Weighted clusters for the spin-3/2 Heisenberg model on the diamond-decorated honeycomb lattice, J = (0.3, 1)

Spins 3/2 sit on the infinite honeycomb lattice with every bond replaced by a bonded pair of sites, each joined to both its ends. Its 2D cell has eight sites (A1, A2, B1 to B6), and B3(−1,0) is B3 shifted by (−1,0) cells. Each cell's 15 bonds form two symmetry classes:
class 1, J₁ = 0.3: A1–B1, A1–B2, A1–B3(−1,0), A1–B4(−1,0), A1–B5, A1–B6, A2–B1, A2–B2, A2–B3, A2–B4, A2–B5(0,1), A2–B6(0,1) (making a connected net)
class 2, J₂ = 1: B1–B2, B3–B4, B5–B6 (making dimers)
H = Σ J Sᵢ·Sⱼ counts each bond once, with ħ = 1. Bound the ground-state energy per site, e.

Bounds are rounded outwards (lower ones down, upper ones up), and a tiny safety margin can shift even round values. Gaps and percentages come from the printed numbers.

Let c₁, c₂ be the means of ⟨S·S⟩ over each class. Then e = 0.45 c₁ + 0.375 c₂. Adding angular momenta shows c₂ ≥ −15/4 on a bond and 2c₁ + c₂ ≥ −21/4 on a triangle (A2, B1, B2). Multiplying by 0.15 and 0.225 and summing gives e ≥ −1.7438.

Any state bounds e from above. These repeat a unit along the given cell vectors, perhaps with commuting or disjoint gates on top, so that interval arithmetic can evaluate them on the infinite lattice.
optimized unit | repeated by | e ≤
eight unentangled spins | (1,0) (0,1) | −0.9956
eight spins with 15 commuting gates exp(−iθSᶻSᶻ), one a bond, in local axes | (1,0) (0,1) | −1.2956
two 8-site clusters | (1,0) (1,−2) | −1.4312
one 8-site cluster joined by two 2-site gates | (1,0) (0,1) | −1.4335

For Anderson's cluster bound, spread one cell's total couplings, 3.6 for c₁ and 3 for c₂, over the matching terms in a cluster, to make an operator W. Averaged over its symmetry copies, ⟨W⟩ = 8e in the ground state, so e ≥ λ/8 for its lowest eigenvalue λ. The weights can be tuned, and other terms added with weights that cancel over equivalent places, since neither changes that average. These are five of 10 clusters tried with tuned weights, each the best trade-off of bound and simplicity in its size range, except IV, picked as a weaker contrast:
I, a class-2 bond with its two neighbours: B1, B2, A1, A2
II, A1 with four of its six neighbours: A1, B5, B3(−1,0), B6, B4(−1,0)
III, B1 with its three neighbours and two further sites: B1, A1, B2, A2, B3, B5(0,1)
IV, A1 with five of its six neighbours: A1, B1, B5, B3(−1,0), B6, B4(−1,0)
V, B1 with its three neighbours and four further sites: B1, B2, A1, A2, B3, B5, B3(−1,0), B5(0,1)

The table has certified lower bounds on e, with the number of free weights in brackets. The gap is from a row's best bound to the best trial state's energy, relative to that energy's magnitude, 1.4335.
cluster | sites | bonds by class | equal weights | tuned weights | added pair terms | added four-site terms | gap | seconds
I | 4 | 4+1 | −1.4813 | none free | none free | none free | 3.3% | <0.1
II | 5 | 4+2 | −1.5376 | none free | none free | none free | 7.3% | <0.1
III | 6 | 6+1 | −1.8563 | −1.4813 (4) | −1.4813 (10) | −1.4813 (12) | 3.3% | 0.4
IV | 6 | 5+2 | −1.7438 | −1.5362 (2) | −1.5098 (10) | −1.5028 (21) | 4.8% | 0.4
V | 8 | 8+1 | −2.0813 | −1.4813 (2) | −1.4813 (6) | not run | 3.3% | 10
The 4 sites of I beat the 5 of II by 0.0563.

Number the sites of I from 1 to 4. Equal weights put 0.9 for c₁ on 1–3, 1–4, 2–3, 2–4; 3 for c₂ on 1–2. For total Sᶻ = 0, 1, 2, 3, 4, W's lowest levels are −11.8500, −11.8500, −11.8500, −11.2500, −5.5500, and no other sector goes below the least of them. Interval Cholesky factorization proves W ≥ −11.8501, so e ≥ −1.4813.

So −1.4813 ≤ e ≤ −1.4335, which is 0.4379 to 0.4857 below the unentangled state's −0.9956. Diagonalizing 8 sites with periods (1,0) (0,1) gives an uncertified −1.4812.
uncertified mean | optimum of cluster I | best trial state | difference × coefficient in e
c₁ | −1.0000 | −0.5356 | 0.2090
c₂ | −2.7500 | −3.1799 | −0.1612
The last column adds up to 0.0478, which is cluster I's gap.

Reusing cluster I, without added terms, at other values of J₁ gives these bounds, beside its uncertified means:
J₁ | e ≥ | c₁ | c₂
−0.3 | −1.4063 | 0.00 | −3.75
−0.1 | −1.4063 | 0.00 | −3.75
0.1 | −1.4063 | 0.00 | −3.75
0.5 | −1.7813 | −1.50 | −1.75
0.7 | −2.3813 | −2.00 | −0.75
1.1 | −4.1063 | −3.00 | 2.25
Used as a trial state at another J₁, the original ground state has energy e + (1.5 c₁)(J₁ − 0.3), which can't be below that row's bound. Since e ≤ −1.4335, J₁ = 0.5 gives c₁ ≥ (−1.7813 + 1.4335)/0.3 ≥ −1.160 and J₁ = 0.1 gives c₁ ≤ (−1.4063 + 1.4335)/(−0.3) ≤ −0.090.